Choosing moments to bound the energy of an acyclic C₁₁H₁₃ anion in the Pariser–Parr–Pople model

The neutral parent is C₁₁H₁₃, with the SMILES [CH2]C=C(C=C)C=CC=CC=C. Its 11 carbons, numbered in that order, have one π orbital each, and the 10 bonds are 1–2–3–4–5, 6–7–8–9–10–11 and 3–6. The Hamiltonian is H = −t Σ hᵢⱼ + U Σ nᵢ↑nᵢ↓ + Σ Vᵢⱼ(nᵢ − 1)(nⱼ − 1), where hᵢⱼ = Σσ (c†ᵢσ cⱼσ + h.c.) hops along a bond. Here t = 2.4 eV and U = 8 eV. The geometry is idealized as flat, with bonds of 1.4 Å and 120° angles; 1–2–3–4, 6–3–4–5, 2–3–6–7, 3–6–7–8, 6–7–8–9, 7–8–9–10 and 8–9–10–11 are trans. The last sum has each pair of atoms once. At r Å apart, Vᵢⱼ is the screened form U/(2√(1 + 0.6117r²)) rounded to 0.01 eV, which at the shortest distances gives 2.70 eV at 1.40 Å, 1.87 eV at 2.42 Å and 1.66 eV at 2.80 Å.

E₀ is the lowest energy of this finite lattice model with 12 π electrons. Which of nine families of constraints raise a lower bound on it most?

Bounds are rounded outwards (lower ones down, upper ones up), and in the table of candidates, shares between 1.5% and 2% are rounded down. Unless stated otherwise, gaps and percentages come from the printed numbers.

The Hückel levels are ±4.927, ±4.157, ±2.901, ±2.400, ±1.368 and 0 eV, so 12 free electrons close a shell below a gap of 1.368 eV, at a total of −31.51 eV. With the interaction, the best determinant found, which breaks spin symmetry with |n↑ − n↓| up to 0.57, gives E₀ ≤ −11.599 eV, and a Lanczos vector of spin 0 over 213,444 determinants gives E₀ ≤ −13.916 eV. Their difference, 2.317 eV, serves as the correlation energy.

A ground state makes the matrix ⟨A†B⟩ positive semidefinite for A, B in any list of operators, and has ⟨A†(Σnᵢ − 12)⟩ = 0, so the least ⟨H⟩ under these conditions is a lower bound. The first list has 1, cᵢσ, nᵢ, nᵢ↑nᵢ↓, cᵢ↑cᵢ↓, the spins Sᵢ and their adjoints. Averaging over spin rotations leaves 407 unknown moments, and the bound is −24.126 eV. No state has the optimal moments found. They make atom 10 empty, single and double with probabilities p₀ = 0.000, p₁ = 0.914 and p₂ = 0.086, for which Cauchy–Schwarz limits √(⟨h₉,₁₀⟩² + ⟨h₁₀,₁₁⟩²) to √(8p₁)(√p₀ + √p₂) = 0.79, yet they have √(1.063² + 1.643²) = 1.96.

At atom 3 the equations of motion are
  [c₃↑, H] = −2.4c₂↑ − 2.4c₄↑ − 2.4c₆↑ + 8n₃↓c₃↑ + φc₃↑,
  [n₃↓c₃↑, H] = 8n₃↓c₃↑ + φn₃↓c₃↑ − 2.4(n₃↓c₂↑ − S⁻₃c₂↓ + c†₂↓c₃↑c₃↓) − 2.4(n₃↓c₄↑ − S⁻₃c₄↓ + c†₄↓c₃↑c₃↓) − 2.4(n₃↓c₆↑ − S⁻₃c₆↓ + c†₆↓c₃↑c₃↓),
where φ = 2.7(n₂ − 1) + 2.7(n₄ − 1) + 2.7(n₆ − 1) + 1.87(n₁ − 1) + … is the potential of the other atoms.
They suggest some of these nine candidates, each taken together with adjoints, spin-rotated images and i ↔ j:
- Hubbard operators: nᵢ↓cᵢ↑ on the 11 atoms
- bond hops: c†ᵢσ cⱼσ′ on the 10 bonds
- spin-dressed electrons: Sᶻᵢcⱼ↑ + S⁻ᵢcⱼ↓ on the 10 bonds
- charge-dressed electrons: nᵢcⱼ↑ on the 10 bonds
- spin-3/2 operators: S⁺ᵢcⱼ↓ on the 10 bonds
- spin-dressed Hubbard operators: Sᶻᵢ(nⱼ↓ − ½)cⱼ↑ + S⁻ᵢ(nⱼ↑ − ½)cⱼ↓ on the 10 bonds
- distant charge dressings: nᵢcₖ↑ on the 10 pairs i, k two bonds apart
- distant pairs: cᵢσ cₖσ′ on the 10 pairs i, k two bonds apart
- two-site density matrices: ρ ⪰ 0 on the 10 bonds

Each round tries every candidate left. The table gives the share of the remaining gap that it closes, and the best is kept. A row ends when its family is kept, and too large means over 3500 moments. We stop after six rounds. Figures for sets whose bounds aren't printed use unrounded values.

candidate | round 1 | round 2 | round 3 | round 4 | round 5 | round 6
Hubbard operators | 75% | 15% | 33%
bond hops | 83%
spin-dressed electrons | 0% | 19%
charge-dressed electrons | 46% | 6% | 11% | 19%
spin-3/2 operators | 0% | 1% | 1% | 1.6% | 1% | 1%
spin-dressed Hubbard operators | 0% | 0% | 5% | 12% | 14% | too large
distant charge dressings | 1% | 0.1% | 1% | 8% | 22%
distant pairs | 0% | 0.4% | 0.3% | 0.1% | 0% | <0.1%
two-site density matrices | 41% | 5% | 16% | 9% | 4% | 2%

round | added | moments | largest block | seconds for the kept set | E₀ ≥ | gap/correlation energy
1 | bond hops | 867 | 42 | 1.3 | −15.660 | 75%
2 | spin-dressed electrons | 1197 | 42 | 2.3 | −15.337 | 61%
3 | Hubbard operators | 1512 | 42 | 3.0 | −14.868 | 41%
4 | charge-dressed electrons | 2302 | 62 | 9.2 | −14.691 | 33%
5 | distant charge dressings | 3314 | 82 | 29 | −14.521 | 26%
6 | two-site density matrices | 3314 | 82 | 26 | −14.508 | 26%

The spin-dressed electrons work together with the bond hops: they raise the bound by under 0.001 eV in round 1, but by 0.323 eV in round 2. Once the bond hops are in, the gain from Hubbard operators falls from 7.631 eV to 0.258 eV. Leaving one family out of the final set multiplies its gap by 1.18 (bond hops), 1.77 (spin-dressed electrons), 1.73 (Hubbard operators), 1.36 (charge-dressed electrons), 1.25 (distant charge dressings) and 1.02 (two-site density matrices).

Here are some uncertified moments of the optima found, beside the trial state's. Some spin correlations are left out.

moment | round 1 | round 2 | round 6 | trial state
⟨n₁⟩ | 1.113 | 1.113 | 1.102 | 1.118
⟨n₂⟩ | 1.062 | 1.057 | 1.044 | 1.035
⟨n₃⟩ | 1.098 | 1.102 | 1.137 | 1.164
⟨n₄⟩ | 1.057 | 1.052 | 1.039 | 1.031
⟨n₅⟩ | 1.117 | 1.116 | 1.105 | 1.121
⟨n₁↑n₁↓⟩ | 0.187 | 0.188 | 0.185 | 0.206
⟨n₂↑n₂↓⟩ | 0.181 | 0.181 | 0.188 | 0.186
⟨n₃↑n₃↓⟩ | 0.206 | 0.212 | 0.259 | 0.288
⟨n₄↑n₄↓⟩ | 0.178 | 0.179 | 0.185 | 0.184
⟨n₅↑n₅↓⟩ | 0.189 | 0.190 | 0.187 | 0.208
⟨h₁₂⟩ | 1.473 | 1.491 | 1.503 | 1.561
⟨h₂₃⟩ | 0.983 | 0.956 | 0.933 | 0.872
⟨h₃₄⟩ | 0.982 | 0.955 | 0.930 | 0.869
⟨h₃₆⟩ | 1.130 | 1.087 | 1.082 | 1.144
⟨h₄₅⟩ | 1.473 | 1.492 | 1.506 | 1.562
⟨S₁·S₂⟩ | – | −0.380 | −0.405 | −0.418
⟨S₂·S₃⟩ | – | −0.150 | −0.144 | −0.108
⟨S₃·S₄⟩ | – | −0.150 | −0.143 | −0.107
⟨S₃·S₆⟩ | – | −0.201 | −0.207 | −0.188

The mean occupations per one-electron orbital, each rounded on its own, are:

level | round 1 | round 2 | round 6 | trial state
−4.927 | 1.735 | 1.934 | 1.959 | 1.959
−4.157 | 1.950 | 1.927 | 1.952 | 1.946
−2.901 | 1.969 | 1.927 | 1.932 | 1.929
−2.400 | 2.000 | 1.904 | 1.900 | 1.903
−1.368 | 1.957 | 1.899 | 1.866 | 1.887
0.000 | 1.961 | 1.863 | 1.661 | 1.866
1.368 | 0.387 | 0.219 | 0.373 | 0.176
2.400 | 0.001 | 0.102 | 0.122 | 0.120
2.901 | 0.014 | 0.106 | 0.114 | 0.099
4.157 | 0.010 | 0.062 | 0.067 | 0.065
4.927 | 0.017 | 0.056 | 0.054 | 0.051

With the multipliers checked in interval arithmetic, the families kept give −14.508 ≤ E₀ ≤ −13.916 eV. For the plain Hubbard model on the same graph, in units of t, here is the bracket with the first list and Hubbard operators, and the share of it that one more family closes.

model | Hubbard, U = 1t | Hubbard, U = 2t | Hubbard, U = 4t
E₀ ≤ | −10.056 | −7.404 | −3.141
E₀ ≥ | −10.233 | −7.912 | −4.196
bond hops | 3% | 9% | 7%
spin-dressed electrons | 54% | 54% | 51%
charge-dressed electrons | 26% | 21% | 18%
spin-3/2 operators | 0% | 0% | 0%
spin-dressed Hubbard operators | 12% | 11% | 10%
distant charge dressings | 19% | 14% | 9%
distant pairs | 0% | 0% | 0%
two-site density matrices | 2% | 5% | 11%